A one-dimensional atom ABC with contact forces

The real line holds one particle A of mass 1 and charge −1, one particle B of mass 3 and charge 1 and a fixed centre C of charge 2. H = Σpᵢ²/2mᵢ + Σgᵢⱼδ(xᵢ − xⱼ) over three pairs (ħ = 1), with the charges' products g(AB) = −1, g(AC) = −2 and g(BC) = 2. Is ABC stable, and where is the bottom E of its spectrum?

Decimal bounds, including those on the margin of stability, are rounded outwards (lower ones down, upper ones up). Percentages come from the printed bounds.

A pair of reduced mass μ has the cusp exp(−κ|x|), with κ = −μg: κ(AB) = 1 × 3/4 = 3/4, κ(AC) = 2 × 1 = 2 and κ(BC) = −2 × 3 = −6. So AB is bound at −½ × 3/4 × 1 = −3/8 and AC is bound at −½ × 2 × 2 = −2.

Share each particle's kinetic energy equally among its attractive pairs (two for A, one for B), which then have reduced masses μ(AB) = 6/5 and μ(AC) = 2. Dropping the BC repulsion leaves E ≥ −Σμg²/2 = −23/5 = −4.6000.

Barta: E is at least the least Hψ/ψ of any positive ψ. The product ψ of the three cusps cancels every δ, and decays in each gap at the rate a = Σκ of the pairs spanning it. With vᵢ = −∂ᵢ ln ψ/mᵢ, the three orderings up to reflection have
ordering | a | v | Hψ/ψ = −Σ½mv²
ABC | 11/4, −4 | −11/4, 9/4, 0 | −121/32 − 243/32 = −91/8
ACB | 11/4, −21/4 | −11/4, 0, −7/4 | −121/32 − 147/32 = −67/8
BAC | −21/4, −4 | 7/4, −5/4, 0 | −147/32 − 25/32 = −43/8
The least value, in ABC, proves E ≥ −91/8 = −11.3750. The rate between B and AC is −21/4, so ψ is not normalizable and is no trial state.

The v need not be a gradient. Squaring ∂ᵢ + mᵢvᵢ proves E ≥ −max Σ½mv² whenever the separation speeds of two neighbours, before and after their exchange, add up to at least −2g: 2 for AB, 4 for AC and −4 for BC. The centre C keeps v = 0. The optimum rounds to this, with v reversed and negated in mirror images.
ordering | v | Σ½mv²
ABC | −2.02, 0.68, 0 | 2.7338
ACB | −2.34, 0, 0 | 2.7378
BAC | −0.96, −1.66, 0 | 2.7602
In ACB, for instance, AC has 2.34 + 1.66 = 4 with CAB and CB has 0 − 0.68 = −0.68 with ABC. Hence E ≥ −2.7602.

For an upper bound, let the rate in a gap depend freely on the two groups that it separates: a = 2 for A–BC, 0.01 for B–AC and 2 for C–AB.
ordering | probability, rounded to sum to 1 | v | Σ½mv² | contacts Σga
ABC | 0.0024 | −2, 0, 0 | 2.000 | −2 + 4 = 2
ACB | 0.4988 | −2, 0, 1/300 | 2.000 | −4 + 0.02 = −3.98
BAC | 0.4988 | −1/300, −1.99, 0 | 1.980 | −0.01 − 4 = −4.01
The unrounded entries give E ≤ −1.9899, and sums of 3, 8 and 24 such functions give −1.9998, −1.9999 and −2.0110 (0.73 s).

Against E ≤ −2.0110, relative gaps are 129% for shared kinetic energy, 466% for Barta and 36% for the unrounded v, whose bound is −2.7417 (8 ms). Dropping the BC repulsion lowers that to −2.888. Uncertified, the optimum's multipliers (and the trial state) give probability 0.230 (0.486) to BAC, 0.445 (0.477) to ACB and 0.325 (0.037) to ABC, while ⟨δ⟩ is 1.32 (0.16) for AB, 2.08 (1.96) for AC and under 0.01 (0.03) for BC.

Thresholds are −2 for B + AC, −3/8 for C + AB and 0 for A + BC. So ABC is stable, by at least 0.0110 and at most 0.7417, against B + AC.